Is the ground state in a magnetic field rotationally symmetric?

(a) A particle in the plane has H = −∇² − BL + B²r²/4 + v, with L its angular momentum, B = 10 and v = r + 2/r. Let E(m) be its lowest energy with L = m. Without a field the ground state has m = 0. Prove or refute that it still has.
(b) As in (a), with v = 4r + 2/r.

Bounds are rounded outwards (lower ones down, upper ones up). Differences and percentages come from the rounded numbers as printed.

(a) For ψ = rᵐe^(imθ)f(r) with m ≥ 0, f is a radial function in 2m + 2 dimensions with V = v + B²r²/4 − mB, and E(−m) = E(m) + 2mB.

For m = 5, V = 25r² + r − 50 + 2/r. The state f = e^(−a²r²/2) has ⟨rⁿ⁺²⟩/⟨rⁿ⟩ = (n + 12)/(2a²) and ⟨r⟩ = 693√π/(512a), and kinetic energy 6a². So ⟨H⟩ = 6a² + 150/a² + 693√π/(512a) − 50 + 63√π·a/128, which has a minimum near a = 2.23, and a = 7/3 gives E(5) ≤ 98/3 + 1350/49 + 297√π/512 − 50 + 147√π/128 < 13.29.

For m = 0, V = 25r² + r + 2/r. For real W(r), integrating ‖ψ′ + Wψ‖² by parts gives H = A†A + U, with A = d/dr + W and U = V + div W − W², where div W = W′ + W/r (it is enough to treat ψ that vanish near r = 0). As A†A ≥ 0, E(0) ≥ inf U, and a number lies under U if the difference can be written with no negative term. With W = ar, U = (25 − a²)r² + r + 2a + 2/r, and inf U is largest near a = 4.18. For W = 4r,
  div W = 8 and W² = 16r²
  U = 9r² + r + 8 + 2/r
  r(U − 29/2) = 9r³ + r² − 13r/2 + 2 = 9r(r − 1/2)² + 10(r − 7/16)² + 11/128 ≥ 0
so E(0) ≥ 29/2 = 14.5.

So the claim is false. Uncertified, the levels for m = 0 to 5 are 17.273, 14.462, 13.689, 13.334, 13.138 and 13.021. The proved E(0) − E(5) ≥ 14.5 − 13.29 = 1.21 is 28% of the numerical difference.

(b) For m = 3, V = 25r² + 4r − 30 + 2/r. The state f = e^(−a²r²/2) has ⟨rⁿ⁺²⟩/⟨rⁿ⟩ = (n + 8)/(2a²) and ⟨r⟩ = 35√π/(32a), and kinetic energy 4a². So ⟨H⟩ = 4a² + 100/a² + 35√π/(8a) − 30 + 5√π·a/8, which has a minimum near a = 2.25, and a = 7/3 gives E(3) ≤ 196/9 + 900/49 + 15√π/8 − 30 + 35√π/24 < 16.06.

For m = 0, V = 25r² + 4r + 2/r. With W = ar, U = (25 − a²)r² + 4r + 2a + 2/r, and inf U is largest near a = 4.45. For W = 9r/2,
  div W = 9 and W² = 81r²/4
  U = 19r²/4 + 4r + 9 + 2/r
  r(U − 97/6) = 19r³/4 + 4r² − 43r/6 + 2 = (r − 1/2)²(19r/4 + 479/96) + (361/96)(r − 17/38)² ≥ 0
so E(0) ≥ 97/6 > 16.16.

So the claim is false. Uncertified, the levels for m = 0 to 5 are 18.671, 16.305, 15.941, 15.941, 16.061 and 16.231. The proved E(0) − E(3) ≥ 16.16 − 16.06 = 0.1 is 3.7% of the numerical difference.